Lattice gas on the compressed body-centred tetragonal lattice, with a hard core, V₃, V₄ and V₅

The infinite compressed body-centred tetragonal lattice consists of the integer points (x, y, z) with all three coordinates even or all odd, with metric R² = 2x² + 2y² + z². Each site has an occupation n = 0 or 1, and H = Σ V nᵢnⱼ, counting each pair once, with couplings labelled by symmetry class. No two particles may form a pair of class 1 or 2.

class | R² | example | pairs per site
1 | 4 | (0,0,0) to (0,0,2) | 1
2 | 5 | (0,0,0) to (1,1,1) | 4
3 | 8 | (0,0,0) to (2,0,0) | 2
4 | 12 | (0,0,0) to (2,0,2) | 4
5 | 13 | (0,0,0) to (1,1,3) | 4

Bound the least energy per site E₀ at each density θ from 0 to close packing, for (V₃, V₄, V₅) = (6, 5, 2), (10, 3, 1), (20, 6, 7), (4, 3, 3), (10, 7, −4) and (6, 4, 1).

With spatial averages θ = ⟨n⟩ and P = ⟨nᵢnⱼ⟩, the energy per site is E = 2V₃P₃ + 4V₄P₄ + 4V₅P₅. An inequality that holds in every state of a small cluster can be averaged over all the cluster's symmetry images. That makes it a linear constraint on these moments in any configuration, periodic or not. Below, a, b, c, … are the values on a cluster's sites, in order, and brackets give the classes of their pairs. Coexisting domains of two structures attain the chord between their points (θ, E). Kanamori's method proves a chord to be E₀ by writing E minus the chord as a sum of nonnegative terms.

For (6, 5, 2), E = 12P₃ + 20P₄ + 8P₅. A search of periodic cells suggests these structures, with moments (θ, P₃, P₄, P₅):
I: the empty lattice; (0, 0, 0, 0); E = 0
II: particles only where 2x + 2y + z ≡ 0 mod 8 (8-site cell, space group I4/mmm); (1/8, 0, 0, 0); E = 0
III: particles only where 3x + 3y + 2z ≡ 0 mod 12 (6-site cell, space group Cmmm); (1/6, 0, 0, 1/12); E = 2/3
IV: particles only where z ≡ 0 mod 4 (4-site cell, space group P4/mmm); (1/4, 1/4, 0, 0); E = 3
V: particles only where z ≡ 0 mod 3 (3-site cell, space group I4/mmm); (1/3, 1/3, 0, 1/3); E = 20/3

Chord I–II is exact, as E = 12P₃ + 20P₄ + 8P₅ ≥ 0.
On the 8-site cluster a (1,−1,−1), b (1,1,−1), c (0,0,0), d (2,0,0), e (1,−1,1), f (1,1,1), g (0,0,2), k (2,0,2) [ac, ad, ae, bc, bd, bf, ce, cf, cg, de, df, dk, eg, ek, fg, fk excluded; ab, cd, ef, gk in class 3; af, be, ck, dg in 4; ag, ak, bg, bk in 5], the integer N = a+b+c+d+e+f+g+k has ⟨N⟩ = 8θ and ⟨N²⟩ = 8θ + 8P₃ + 8P₄ + 8P₅, so (N−1)(N−2) ≥ 0 gives L₁ = 1 − 8θ + 4P₃ + 4P₄ + 4P₅ ≥ 0.
Chord II–III is exact, as E − (16θ − 2) = 2L₁ + 4P₃ + 12P₄ ≥ 0.
On the 7-site cluster a (1,1,−1), b (0,0,0), c (2,0,0), d (1,−1,1), e (1,1,1), f (0,0,2), g (2,0,2) [ab, ac, ae, bd, be, bf, cd, ce, cg, df, dg, ef, eg excluded; bc, de, fg in 3; ad, bg, cf in 4; af, ag in 5], N = a+b+c+d+e+f+g has ⟨N⟩ = 7θ and ⟨N²⟩ = 7θ + 6P₃ + 6P₄ + 4P₅, so (N−1)(N−2) ≥ 0 gives L₂ = 1 − 7θ + 3P₃ + 3P₄ + 2P₅ ≥ 0.
Chord III–IV is exact, as E − (28θ − 4) = 4L₂ + 8P₄ ≥ 0.
On (0,0,0), (2,0,0), (0,0,2) [ac excluded; ab in 3; bc in 4], (a−b+c)(a−b+c−1) ≥ 0 gives L₃ = θ − P₃ − P₄ ≥ 0.
On a (1,1,−1), b (0,0,0), c (2,0,0), d (1,−1,1), e (1,1,1), f (0,0,2) [ab, ac, ae, bd, be, bf, cd, ce, df, ef excluded; bc, de in 3; ad, cf in 4; af in 5], N = a+b+c+d+e+f has ⟨N⟩ = 6θ and ⟨N²⟩ = 6θ + 4P₃ + 4P₄ + 2P₅, so (N−1)(N−2) ≥ 0 gives L₄ = 1 − 6θ + 2P₃ + 2P₄ + P₅ ≥ 0.
Chord IV–V is exact, as E − (44θ − 8) = 4L₃ + 8L₄ + 8P₄ ≥ 0.
On (0,0,0), (2,0,0), (1,1,3) [ab in 3; ac, bc in 5], (a+b−c)(a+b−c−1) ≥ 0 gives L₅ = θ + P₃ − 2P₅ ≥ 0.
Also 1/3 − θ = (5/6)L₃ + (1/3)L₄ + (1/6)L₅ + (1/6)P₄, so V is close-packed.

So at chemical potential μ the ground state has θ = 1/8 for 0 < μ < 16, θ = 1/6 for 16 < μ < 28 and θ = 1/4 for 28 < μ < 44. A linear program at fixed θ also bounds E₀, starting from the range that the one-site moment leaves each term alone (Fréchet's inequalities). The table gives its bound at the θ of II, III, IV and V as larger clusters are admitted, and the worst gap there, relative to |E| = 20/3 of V.

θ | 1/8 | 1/6 | 1/4 | 1/3 | gap
each term alone (Fréchet) | 0 | 0 | 0 | 0 | 100%
plus L on ≤ 3 sites | 0 | 0 | 0 | 0 | 100%
plus L on ≤ 6 sites | 0 | 0 | 3 | 20/3 | 10%
plus L on ≤ 7 sites | 0 | 2/3 | 3 | 20/3 | 0
plus L on ≤ 8 sites | 0 | 2/3 | 3 | 20/3 | 0

For (10, 3, 1), E = 20P₃ + 12P₄ + 4P₅. The candidates are:
I: θ = 0, E = 0
II: θ = 1/8, E = 0
III: θ = 1/6, E = 1/3
VI: particles only where x + y + z ≡ 0 mod 4 (4-site cell, space group I4/mmm); (1/4, 0, 1/4, 0); E = 3
V: θ = 1/3, E = 8

Chord I–II is exact, as E = 20P₃ + 12P₄ + 4P₅ ≥ 0.
Chord II–III is exact, as E − (8θ − 1) = L₁ + 16P₃ + 8P₄ ≥ 0.
On the octahedron a (0,0,0), b (2,0,0), c (1,−1,1), d (1,1,1), e (0,0,2), f (2,0,2) [ac, ad, ae, bc, bd, bf, ce, cf, de, df excluded; ab, cd, ef in 3; af, be in 4], N = a+b+c+d+e+f has ⟨N⟩ = 6θ and ⟨N²⟩ = 6θ + 6P₃ + 4P₄, so (N−1)(N−2) ≥ 0 gives L₆ = 1 − 6θ + 3P₃ + 2P₄ ≥ 0.
Chord III–VI is exact, as E − (32θ − 5) = L₁ + 4L₆ + 4P₃ ≥ 0.
Chord VI–V is exact, as E − (60θ − 12) = 12L₃ + 4L₄ + 8L₆ ≥ 0.
So θ = 1/8 for 0 < μ < 8, θ = 1/6 for 8 < μ < 32 and θ = 1/4 for 32 < μ < 60. At θ = 1/3 the linear program's bound, with Fréchet's inequalities always kept, drops from 8 to 20/3 without L₃ and 22/3 without L₄. No other single L matters there.

For (20, 6, 7), E = 40P₃ + 24P₄ + 28P₅. The candidates are:
I: θ = 0, E = 0
II: θ = 1/8, E = 0
VI: θ = 1/4, E = 6
V: θ = 1/3, E = 68/3

Chord I–II is exact, as E = 40P₃ + 24P₄ + 28P₅ ≥ 0.
Chord II–VI is exact, as E − (48θ − 6) = 6L₁ + 16P₃ + 4P₅ ≥ 0.
Chord VI–V is exact, as E − (200θ − 44) = 64L₃ + 28L₄ + 16L₆ ≥ 0.
So θ = 1/8 for 0 < μ < 48 and θ = 1/4 for 48 < μ < 200. At θ = 1/3 the linear program's bound drops from 68/3 to 44/3 without L₃ and 18 without L₄. No other single L matters there.

For (4, 3, 3), E = 8P₃ + 12P₄ + 12P₅. The candidates are:
I: θ = 0, E = 0
II: θ = 1/8, E = 0
IV: θ = 1/4, E = 2
V: θ = 1/3, E = 20/3

Chord I–II is exact, as E = 8P₃ + 12P₄ + 12P₅ ≥ 0.
Chord II–IV is exact, as E − (16θ − 2) = 2L₁ + 4P₄ + 4P₅ ≥ 0.
Chord IV–V is exact, as E − (56θ − 12) = 16L₃ + 12L₄ + 4P₄ ≥ 0.
So θ = 1/8 for 0 < μ < 16 and θ = 1/4 for 16 < μ < 56. At θ = 1/3 the linear program's bound drops from 20/3 to 14/3 without L₃ and 14/3 without L₄. No other single L matters there.

For (10, 7, −4), E = 20P₃ + 28P₄ − 16P₅. The candidates are:
I: θ = 0, E = 0
III: θ = 1/6, E = −4/3
V: θ = 1/3, E = 4/3

Chord I–III is exact, as E + 8θ = 8L₅ + 12P₃ + 28P₄ ≥ 0.
Chord III–V is exact, as E − (16θ − 4) = 8L₅ + 4L₆ + 20P₄ ≥ 0.
So θ = 1/6 for −8 < μ < 16. At θ = 1/6 the linear program's bound drops from −4/3 to −8/3 without L₅. No other single L matters there.

For (6, 4, 1), E = 12P₃ + 16P₄ + 4P₅. The candidates are:
I: θ = 0, E = 0
II: θ = 1/8, E = 0
III: θ = 1/6, E = 1/3
VII: particles only where 3x + 3y + z ≡ 0, 3, 6 mod 12 (12-site cell, space group I4/mmm); (1/4, 1/6, 0, 1/6); E = 8/3
V: θ = 1/3, E = 16/3

Chord I–II is exact, as E = 12P₃ + 16P₄ + 4P₅ ≥ 0.
Chord II–III is exact, as E − (8θ − 1) = L₁ + 8P₃ + 12P₄ ≥ 0.
On a (1,−1,−1), b (1,1,−1), c (0,0,0), d (2,0,0), e (1,−1,1), f (1,1,1), g (0,0,2), k (2,0,2), add these lines, whose means follow the arrows:
  −2(a + b + g + k) − 3(c + d + e + f) → −20θ
  3(cd + ef) + ab + gk → 8P₃
  2(af + be + ck + dg) → 8P₄
  ag + ak + bg + bk → 4P₅
Over 26 allowed states the least sum is −3, so L₇ = 3 − 20θ + 8P₃ + 8P₄ + 4P₅ ≥ 0.
Chord III–VII is exact, as E − (28θ − 13/3) = (4/3)L₆ + L₇ + (16/3)P₄ ≥ 0.
Chord VII–V is exact, as E − (32θ − 16/3) = 4L₄ + (4/3)L₆ + (16/3)P₄ ≥ 0.
So θ = 1/8 for 0 < μ < 8, θ = 1/6 for 8 < μ < 28 and θ = 1/4 for 28 < μ < 32. At θ = 1/3 the linear program's bound drops from 16/3 to 5 without L₄. No other single L matters there.

The searches whose results were kept took 0.2 s, with candidate clusters and inequalities already listed.